Cluster expansion of a lattice gas on the Shastry–Sutherland lattice: how to share the energy among clusters

The infinite Shastry–Sutherland lattice has sites (1,−2), (−2,−1), (2,1), (−1,2), repeated with periods (6,0) and (0,6), with metric R² = x² + y². Each site has an occupation n = 0 or 1, and H = Σ V nᵢnⱼ + Σ W nᵢnⱼnₖ − Σ μ nᵢ, counting each pair once, with couplings labelled by symmetry class. W₁ acts on every image of the triangle (2,1), (−1,2), (1,4) (1 per site). W₂ acts on every image of the right triangle (1,−2), (2,1), (−1,2) (2 per site).

class | R² | example | pairs per site
1 | 8 | (4,−1) to (2,1) | 1/2
2 | 10 | (2,1) to (−1,2) | 2
4 | 32 | (1,−2) to (5,2) | 1/2

Bound the ground-state energy per site, E₀, for (V₁, V₂, V₄, W₁, W₂, μ) = (3, 2, 1, −1, 1, 14), (12, 11, 6, 4, 1, 11) and (10, 3, 1, 3, −4, 13).

With spatial averages θ = ⟨n⟩, P = ⟨nᵢnⱼ⟩ and T = ⟨nᵢnⱼnₖ⟩, the energy per site is E = (1/2)V₁P₁ + 2V₂P₂ + (1/2)V₄P₄ + W₁T₁ + 2W₂T₂ − μθ. If a cluster's energy ε averages to E over its symmetry images, then E₀ ≥ min ε. Equal shares divide each coefficient by the number of such terms in the cluster. Optimized shares, from a linear program, move weight between terms that are congruent under the lattice's symmetries. Consistent marginals also allow differences of congruent products that are not in H, which average to zero too. Every bound is checked exactly on all states. The clusters need not be nested, and a site's letter also stands for its value.

sites | cluster | terms in θ, P₁, P₂, P₄, T₁, T₂ | states up to symmetry
5 | a (1,−2), b (2,1), c (−1,2), d (5,2), e (1,4) | 5, 1, 4, 1, 1, 2 | 20
8 | a (5,−4), b (1,−2), c (7,−2), d (4,−1), e (2,1), f (−1,2), g (5,2), k (1,4) | 8, 3, 8, 1, 4, 4 | 84
9 | a (1,−2), b (−2,−1), c (4,−1), d (2,1), e (−1,2), f (5,2), g (1,4), k (−2,5), l (4,5) | 9, 2, 12, 2, 4, 8 | 288
12 | a (2,−5), b (5,−4), c (1,−2), d (7,−2), e (−2,−1), f (4,−1), g (2,1), k (8,1), l (−1,2), m (5,2), o (1,4), p (4,5) | 12, 3, 16, 3, 4, 16 | 1104

The 5-site cluster can be checked by hand. The table below lists its states up to symmetry, with their sums of the terms in θ, P₁, P₂, P₄, T₁, T₂, and their energies.
For (3, 2, 1, −1, 1, 14), equal shares for (θ, P₁, P₂, P₄, T₁, T₂) are (−14/5, 3/2, 1, 1/2, −1, 1), which gives ε₁ ≥ −46/5. Adding (14/15)(c + e) − (28/15)b − (3/10)(bc + be) + (3/10)(ab + bd), which averages to 0, gives ε₁′ ≥ −22/3.
For (12, 11, 6, 4, 1, 11), equal shares are (−11/5, 6, 11/2, 3, 4, 1), which gives ε₂ ≥ −22/5. Adding (11/15)(c + e) − (22/15)b, which averages to 0, gives ε₂′ ≥ −11/3.
For (10, 3, 1, 3, −4, 13), equal shares are (−13/5, 5, 3/2, 1/2, 3, −4), which gives ε₃ ≥ −47/5. Adding −(12/5)(c + e) + (11/10)(a + d) + (13/5)b, which averages to 0, gives ε₃′ ≥ −15/2.

abcde | sums of its terms | 10ε₁ | 30ε₁′ | 10ε₂ | 30ε₂′ | 10ε₃ | 2ε₃′
00000 | 0, 0, 0, 0, 0, 0 | 0 | 0 | 0 | 0 | 0 | 0
00001 | 1, 0, 0, 0, 0, 0 | −28 | −56 | −22 | −44 | −26 | −10
00010 | 1, 0, 0, 0, 0, 0 | −28 | −84 | −22 | −66 | −26 | −3
00011 | 2, 0, 0, 0, 0, 0 | −56 | −140 | −44 | −110 | −52 | −13
00101 | 2, 1, 0, 0, 0, 0 | −41 | −67 | 16 | 92 | −2 | −10
00110 | 2, 0, 0, 0, 0, 0 | −56 | −140 | −44 | −110 | −52 | −13
00111 | 3, 1, 0, 0, 0, 0 | −69 | −151 | −6 | 26 | −28 | −13
01000 | 1, 0, 0, 0, 0, 0 | −28 | −140 | −22 | −110 | −26 | 0
01001 | 2, 0, 1, 0, 0, 0 | −46 | −175 | 11 | 11 | −37 | −7
01010 | 2, 0, 1, 0, 0, 0 | −46 | −185 | 11 | −11 | −37 | 0
01011 | 3, 0, 2, 0, 0, 1 | −54 | −190 | 54 | 140 | −88 | −15
01101 | 3, 1, 2, 0, 1, 0 | −59 | −195 | 144 | 432 | 32 | 2
01110 | 3, 0, 2, 0, 0, 0 | −64 | −220 | 44 | 110 | −48 | −7
01111 | 4, 1, 3, 0, 1, 1 | −67 | −210 | 187 | 561 | −19 | −6
10010 | 2, 0, 0, 1, 0, 0 | −51 | −153 | −14 | −42 | −47 | −5
10011 | 3, 0, 0, 1, 0, 0 | −79 | −209 | −36 | −86 | −73 | −15
10111 | 4, 1, 0, 1, 0, 0 | −92 | −220 | 2 | 50 | −49 | −15
11010 | 3, 0, 2, 1, 0, 0 | −59 | −215 | 74 | 178 | −43 | 1
11011 | 4, 0, 3, 1, 0, 1 | −67 | −220 | 117 | 329 | −94 | −14
11111 | 5, 1, 4, 1, 1, 2 | −70 | −210 | 260 | 780 | −65 | −13

For (3, 2, 1, −1, 1, 14), take vacancies only where x − y ≡ 2 mod 3 (4-site cell). Its moments (θ, P₁, P₂, P₄, T₁, T₂) are (3/4, 1/2, 1/2, 1/2, 1/4, 1/4), so E₀ ≤ −29/4. The table gives a lowest state of each cluster under equal shares, and its lower bounds. Gaps, in brackets, are relative to the ordering energy (a uniformly random configuration’s energy minus this one’s), −43/8 + 29/4 = 15/8. Consistent marginals gain nothing over optimized shares on these clusters.

sites | lowest state | equal | optimized
5 | 10111 | −46/5 (104%) | −22/3 (4.4%)
8 | 11100111 | −9 (93%) | −29/4
9 | 111011111 | −307/36 (68%) | −29/4
12 | 110111111011 | −47/6 (31%) | −29/4

So E₀ = −29/4. On 5 sites equal shares pick 10111, which, averaged over the cluster's symmetries, gives ⟨b⟩ = 0 but ⟨c⟩ = 1, although these are congruent.

For (12, 11, 6, 4, 1, 11), take particles only where x − y ≡ 1 mod 3 (4-site cell). Its moments are (1/4, 0, 0, 0, 0, 0), so E₀ ≤ −11/4. Gaps, in brackets, are relative to the ordering energy, 3 + 11/4 = 23/4. Consistent marginals gain nothing over optimized shares on these clusters.

sites | lowest state | equal | optimized
5 | 00011 | −22/5 (29%) | −11/3 (16%)
8 | 00100011 | −33/8 (24%) | −11/4
9 | 011000011 | −44/9 (37%) | −11/4
12 | 000011010010 | −11/3 (16%) | −11/4

So E₀ = −11/4.

For (10, 3, 1, 3, −4, 13), take vacancies only where x + y ≡ 1, 11 mod 12 (8-site cell). Its moments are (3/4, 1/2, 1/2, 1/2, 1/4, 1/2), so E₀ ≤ −29/4. Gaps, in brackets, are relative to the ordering energy, −17/4 + 29/4 = 3. Consistent marginals gain nothing over optimized shares on these clusters.

sites | lowest state | equal | optimized
5 | 11011 | −47/5 (72%) | −15/2 (8.3%)
8 | 01101111 | −47/6 (19%) | −29/4
9 | 110101111 | −100/9 (129%) | −29/4
12 | 101110110111 | −71/8 (54%) | −29/4

So E₀ = −29/4.

The linear programs for the two largest clusters took 0.1 s on 9 sites and 0.5 s on 12 sites.